A renormalized lower bound for the XXZ chain

Each site n ∈ ℤ has a spin ½, with Pauli matrices Xₙ, Yₙ, Zₙ, and

H = Σₙ [XₙXₙ₊₁ + YₙYₙ₊₁ − 0.5 ZₙZₙ₊₁].

Bound the ground-state energy per site, e, by consistent marginals that a matrix-product tensor compresses.

Bounds are rounded outwards (lower ones down, upper ones up). Gaps come from the printed numbers.

Turning every second spin by π about y makes the summand −XₙXₙ₊₁ + YₙYₙ₊₁ + 0.5 ZₙZₙ₊₁, and all below is in that frame. Take the matrix-product state with A(↑) = [[−5, −2], [−2, 2]] and A(↓) = [[5, −2], [−2, −2]]. On the entries 11, 12, 22 of a symmetric M, its transfer map M → ΣAMAᵀ is [[50, 0, 8], [0, −12, 0], [8, 0, 8]], with leading eigenvalue 29 + √505 ≈ 51.47. Contracting with the fixed point [[0.845, 0], [0, 0.155]] (shown rounded) on both sides gives ⟨XₙXₙ₊₁⟩ = 0.8753, ⟨YₙYₙ₊₁⟩ = −0.3366 and ⟨ZₙZₙ₊₁⟩ = 0.2506, so e ≤ −1.0866. Bond dimension χ = 48 gives e ≤ −1.0980. The best product state found has −1.0000, which puts the correlation energy at about 0.0980. Gaps to −1.0980, in brackets below, are fractions of that.

Minimizing the energy over density matrices of a window whose left and right marginals agree gives e ≥ −1.50001 on 2 sites (410%), −1.187 on 3 (91%), −1.187 on 4 (91%), −1.137 on 5 (40%), −1.137 on 6 (40%), −1.120 on 7 (22%) and −1.120 on 8 (22%), the last in 9 s.

Beyond six sites, keep only ω = (1⊗W⊗1)ρ(1⊗W⊗1)ᵀ, of side 4χ², where W sends the inner spins to the product of their matrices: ↑↑ → [[29, 6], [6, 8]], ↑↓ → [[−21, 14], [−14, 0]], ↓↑ → [[−21, −14], [14, 0]], ↓↓ → [[29, −6], [−6, 8]], and so on. If R and L multiply in one more spin's matrix on the right and on the left, the next length's ω′ ⪰ 0 has tr_right ω′ = (1⊗R)ω(1⊗R)ᵀ and tr_left ω′ = (L⊗1)ω(L⊗1)ᵀ. The state is also averaged over the rotation by π about z and the rotation by π about x, which the six-site ρ must respect. The true state meets all these conditions whatever the tensor, so each entry below is a lower bound on e. A column ends when it stalls, closes the gap or reaches a preset length.

sites | side of ρ | the tensor above | a χ = 3 tensor with energy −1.0953 | a χ = 4 tensor with energy −1.0965
8 | 256 | −1.120 (22%), 0.1 s | −1.120 (22%), 0.3 s | −1.120 (22%), 3 s
12 | 4096 | −1.111 (13%), 0.1 s | −1.1077 (9.9%), 0.8 s | −1.1076 (9.8%), 17 s
16 | 65536 | −1.109 (11%), 0.2 s | −1.1039 (6.0%), 2 s | −1.1035 (5.6%), 27 s
24 | 2²⁴ | −1.1079 (10%), 0.4 s | −1.1017 (3.8%), 4 s | −1.1009 (3.0%), 54 s
32 | 2³² | −1.1078 (10%), 0.6 s | −1.1011 (3.2%), 6 s | not run

Compression leaves a gap of 0.0029 at best in this table, 7.6 times smaller than the 0.0220 of eight full sites. A random χ = 2 tensor gives −1.114 (16%) on 12 sites. Altogether −1.1009 ≤ e ≤ −1.0980. The lower bound comes from the table's entry for 24 sites and χ = 4, and the upper from the state with χ = 48, by separate certificates that are not printed.

uncertified mean, in the turned frame | optimum on 24 sites, χ = 4 | a trial state of large χ
XₙXₙ₊₁ | 0.6244 | 0.6357
YₙYₙ₊₁ | −0.6231 | −0.6071
ZₙZₙ₊₁ | 0.2932 | 0.2894